Particular solutions in a notched heptagon

The vertices are A(0, 0), B(7, 1), C(9, 3), D(8, 4), E(1, 4), F(0, 1) and G(2, 3), anticlockwise. Enclose the lowest eigenvalues of the continuum −∇² with hard walls.

Bounds are rounded outwards (lower ones down, upper ones up), and the relative error ε is rounded up.

In polar coordinates about a corner, with θ = 0 on the next side and continuous across the polygon, write [ν] = J_ν(1.06r) sin νθ. If ν is a multiple of 180°/angle, this vanishes on both adjacent sides. The sum u of the terms below solves −∇²u = 1.06²u exactly, and is fitted to be small on the walls. Every fit starts from an accurate finite-element estimate of the level.

corner | angle | terms | r, θ at (4.5, 2.5) | value there
A | 48.18° | 0.13[3.736] | 5.148, 20.9° | 0.04965
B | 143.13° | 0.98[1.258] − 1.39[2.515] + 0.78[3.773] | 2.915, 104.0° | 0.95291
C | 90° | 0.57[2] | 4.528, 51.3° | 0.06466
D | 135° | −0.09[4/3] − 0.79[8/3] | 3.808, 23.2° | −0.31348
E | 108.43° | −0.09[1.660] − 0.67[3.320] | 3.808, 85.2° | 0.24532
F | 26.57° | −0.34[6.776] | 4.743, −26.6° | 0
G | 348.69° | 0.49[0.516] − 0.29[1.032] + 0.23[1.549] + 0.32[2.065] − 0.25[2.581] − 0.23[3.097] + 0.36[3.614] | 2.550, 112.4° | −0.00064

side | u at its midpoint, corner by corner | proved bound on its size along the side
AB | −0.1126 + 0.0399 − 0.0086 + 0.0836 = 0.0023 | 0.019
BC | −0.0133 + 0.1031 − 0.1182 − 0.1120 + 0.1554 = 0.0150 | 0.019
CD | −0.022 − 0.108 − 0.038 − 0.022 + 0.208 = 0.018 | 0.021
DE | 0.0253 + 0.1689 + 0.0444 + 0.0416 − 0.2728 = 0.0074 | 0.016
EF | −0.0164 − 0.3081 + 0.0850 + 0.1008 + 0.1376 = −0.0011 | 0.0081
FG | −0.005 − 0.109 + 0.019 + 0.156 − 0.081 = −0.020 | 0.022
GA | −0.056 + 0.030 + 0.175 − 0.131 + 2×10⁻⁶ ≈ 0.018 | 0.041

On the disc of radius 1.5 about (4.5, 2.5), the angular mean of u is 0.998 J₀(1.06r), whose square integrates to 0.998²π×1.5²(J₀² + J₁²), with J₀ = 0.461 and J₁ = 0.569 at the rim. So ‖u‖ ≥ 1.94. Then ε = (wall maximum)√area/‖u‖ ≤ 0.041√25.5/1.94 ≤ 0.11, and Moler–Payne puts a level between 1.06²/(1 ± ε), in [1.01, 1.27]. It is λ₁, since finite elements prove λ₂ ≥ 1.83. Longer sums, with the wavenumber refitted, give:

terms | relative error ε | lower | upper | time
24 | 0.013 | 1.123 | 1.154 | 0.6 s
32 | 0.0079 | 1.129 | 1.148 | 0.9 s
40 | 0.0024 | 1.1361 | 1.1416 | 0.9 s
48 | 0.00097 | 1.1377 | 1.1400 | 1.2 s

With one corner left out and all 40 terms placed at the others, ε is 0.75 without G (ν = 0.516), 0.037 without B (ν = 1.258), 0.012 without D (ν = 4/3), 0.0050 without E (ν = 1.660), 0.0029 without C (ν = 2), 0.0024 without A (ν = 3.736) and 0.0024 without F (ν = 6.776).

Higher levels are enclosed in the same way, and numbered by finite-element bounds on their neighbours.

level | the one before ≤ | the next ≥ | ε, 48 terms | enclosure
2 | 1.14 | 2.84 | 0.0019 | 1.8469 to 1.8540
3 | 1.86 | 3.59 | 0.0027 | 2.881 to 2.898
4 | 2.89 | 4.14 | 0.0030 | 3.654 to 3.677